²³Na in the d5/2–s1/2–d3/2 shell model with a Gaussian force, spin 5/2

²³Na is modelled as three protons and four neutrons outside an inert ¹⁶O core, in the finite basis of the orbits 0d5/2, 1s1/2 and 0d3/2 at ε = 0, 0.9 and 5.1 MeV. They interact only through the force v exp(−r₁₂²/b²), for oscillator orbitals of length b, with v = −36, −24, 0 and 0 MeV in triplet-even, singlet-even, triplet-odd and singlet-odd states. Bound E, the lowest of the 2,361 levels with spin I = 5/2.

Bounds are rounded outwards (lower ones down, upper ones up). Gaps come from the printed numbers, and each set of other percentages is rounded to sum to 100%, counting any unlisted rest.

Diagonal elements of the interaction V, in MeV:
d5/2–d5/2, J = 0…5: −1.98, −1.74, −0.71, −1.44, −0.38, −2.82
d5/2–s1/2, J = 2, 3: −1.11, −2.78 (T = 0) and −1.11, 0 (T = 1)
d5/2–d3/2, J = 1…4: −3.80, −2.22, −1.25, −2.82 (T = 0) and 0, −0.36, 0, −1.51 (T = 1)
s1/2–s1/2, J = 0, 1: −1.95, −2.93
s1/2–d3/2, J = 1, 2: −2.78, −1.67 (T = 0) and 0, −0.74 (T = 1)
d3/2–d3/2, J = 0…3: −1.32, −1.64, −0.42, −2.36
Between J = 0 pairs in d5/2, s1/2, d3/2, V ≈ [−1.98, −0.64, −1.62; −0.64, −1.95, −0.52; −1.62, −0.52, −1.32].

Average over all determinants of protons (d5/2)³, neutrons (d5/2)⁴. Pair counts times means of the unrounded V, isospin 0 then 1, are 7·(−2.207) + 14·(−0.595) for d5/2–d5/2. With Σε = 0, this centroid, taken without regard to spin, is −23.78.

H is the sum over 21 pairs of V + (ε₁ + ε₂)/6, whose lowest eigenvalues, with their (J, T), are at least −4.981 (1, 0), −3.608 (3, 0), −3.228 (0, 1) and −3.112 (2, 0). So E ≥ 21·(−4.981) ≥ −104.61. By Sasaki's bound one pair state holds at most (7 − 1)/2 = 3 pairs, so filling the multiplets gives E ≥ 9·(−4.981) + 12·(−3.608) ≥ −88.13.

Minimizing ⟨H⟩ over two-body density matrices that obey necessary conditions gives a lower bound. Coupled to good angular momentum, the matrix has 63 entries, with ⟨I²⟩ = 35/4 (which fixes the spin only on average) and ⟨T²⟩ ≥ 3/4. D, Q and G require ⟨O†O⟩ ≥ 0 for O = aa, a†a† and a†a, and T1 and T2 require ⟨O†O + OO†⟩ ≥ 0 for a†a†a† and a†a†a, in blocks labelled by the rank and isospin of O. Where a row's optimum clearly violates a block not yet imposed, one is named.
conditions | blocks, largest size | E ≥ | gap | violated eigenvalue | time
D | 10, 5 | −63.75 | 327% | G(1, 0): −2.7 | 20 ms
DQ | 20, 5 | −63.73 | 327% | G(1, 0): −2.5 | 30 ms
DG | 22, 8 | −38.96 | 62% | T2(1/2, 1/2): −0.14 | 40 ms
DQG | 32, 8 | −38.96 | 62% | T2(1/2, 1/2): −0.14 | 50 ms
+T1 | 45, 22 | −38.85 | 61% | T2(5/2, 1/2): −0.13 | 0.1 s
+T2 | 60, 66 | −36.37 | 35% | – | 0.6 s
From above, diagonalization (10,014 states, 0.5 s) gives −33.14. So −36.37 ≤ E ≤ −33.14 MeV, with the lower bound from the +T2 row, whose own certificate isn't printed. Gaps to that upper bound are shares of 9.36 MeV, the trial state's gain below the centroid.

In the trial state, the DQG certificate's squares make up its gap of 5.82 MeV (G 81%, D 19%). Of its 12 G blocks, these matter most. Listed, from unrounded values, are the lowest eigenvalue at the DQ optimum, the MeV lost if the block is dropped, its squares' value in the trial state, and the main transitions in its leading square.
block | eigenvalue | loss | value | transitions
(1, 0) | −2.50 | 4.3 | 0.25 | 63% d3/2→d5/2, 16% d3/2→d3/2, 12% s1/2→s1/2
(1, 1) | −0.76 | 3.1 | 1.42 | 48% d3/2→d5/2, 21% d5/2→d5/2, 14% s1/2→s1/2
(2, 1) | −0.18 | 1.3 | 0.75 | 31% d3/2→s1/2, 23% d3/2→d5/2, 17% s1/2→d5/2
(2, 0) | −1.22 | 0.95 | 0.56 | 71% d3/2→s1/2, 10% s1/2→d5/2, 9% s1/2→d3/2
(3, 0) | −1.17 | 0.85 | 0.81 | 52% d3/2→d5/2, 33% d3/2→d3/2, 8% d5/2→d5/2
(3, 1) | −0.13 | 0.29 | 0.88 | 29% d3/2→d5/2, 28% d5/2→d5/2, 22% d5/2→s1/2
(0, 1) | −0.56 | 0.0096 | 0.05 | 71% d3/2→d3/2, 23% d5/2→d5/2, 6% s1/2→s1/2

The orbits' occupations (uncertified), and the number of pairs in the fullest J = 0 isotriplet:
optimum | d5/2 | s1/2 | d3/2 | pairs
DQ | 4.11 | 2.10 | 0.79 | 13.50
DQG | 4.59 | 1.65 | 0.76 | 1.46
+T1 | 4.46 | 1.70 | 0.84 | 1.55
+T2 | 4.48 | 1.87 | 0.65 | 1.59
diagonalization | 4.97 | 1.51 | 0.52 | 1.57

The lowest level of each of these spins, with the same H, has these two lower bounds and upper bound:
I | DQG | +T2 | E ≤
1/2 | −39.28 | −36.78 | −32.89
3/2 | −39.18 | −36.67 | −33.36
5/2 | −38.96 | −36.37 | −33.14
7/2 | −38.63 | −35.89 | −32.37
9/2 | −38.20 | −35.21 | −31.71
11/2 | −37.64 | −34.28 | −30.51
13/2 | −36.91 | −33.06 | −30.19
These figures can't order I = 1/2, 5/2, 7/2, 9/2 or 11/2 against I = 3/2. Above the I = 3/2 level, I = 13/2 lies at 0.30 to 6.48 MeV.